Diamagnetism and the Landau bound combined

A particle in the plane has H = Π² + V, where Π = p − A and ħ = 2m = 1. The field curl A is B = 6r + 8, and V = r² + 4r. Enclose its lowest energy E₀ over all angular momenta.

Bounds are rounded outwards (lower ones down, upper ones up). Gaps and percentages come from the rounded numbers as printed.

As [Π₁, Π₂] = iB, Π² − B is a square. By the diamagnetic inequality also Π² ≥ div W − W² for any radial field W, with div W = W′ + W/r. Mixing them in shares θ and 1 − θ gives H ≥ U = V + θB + (1 − θ)(div W − W²).

θ = 1 has U = r² + 10r + 8, and so E₀ ≥ 8.

θ = 0 with W = r + 1 has
  U = r² + 4r + (−r² − 2r + 1 + 1/r) = 2r + 1 + 1/r
  r(U − 19/5) = 2r² − 14r/5 + 1 = 2(r − 7/10)² + 1/50 ≥ 0
so E₀ ≥ 19/5 = 3.8.

θ = 9/10 with W = 3r + 2 has
  U = r² + 4r + (9/10)(6r + 8) + (1/10)(−9r² − 12r + 2 + 2/r) = r²/10 + 41r/5 + 37/5 + 1/(5r)
  r(U − 49/5) = r³/10 + 41r²/5 − 12r/5 + 1/5 = (36/5)(r − 1/6)² + r³/10 + r² ≥ 0
so E₀ ≥ 49/5 = 9.8.

Upper bound. Take A azimuthal, of size 2r² + 4r. Radial states see the potential 4r⁴ + 16r³ + 17r² + 4r. The state ψ = e^(−a²r²/2) has ⟨rⁿ⁺²⟩/⟨rⁿ⟩ = (n + 2)/(2a²) and ⟨r⟩ = √π/(2a), and kinetic energy a². So ⟨H⟩ = a² + 8/a⁴ + 12√π/a³ + 17/a² + 2√π/a, which has a minimum near a = 2.47, and a = 5/2 gives E₀ ≤ 25/4 + 128/625 + 96√π/125 + 68/25 + 4√π/5 < 11.955.

So 9.800 ≤ E₀ ≤ 11.955, a gap of 21% of ⟨Π²⟩ (10.3). Numerically (uncertified) E₀ ≈ 11.9428. On the same scale the lower bounds 8.000, 3.800 and 9.800 miss it by 38%, 79% and 21%, and the upper by 0.12%.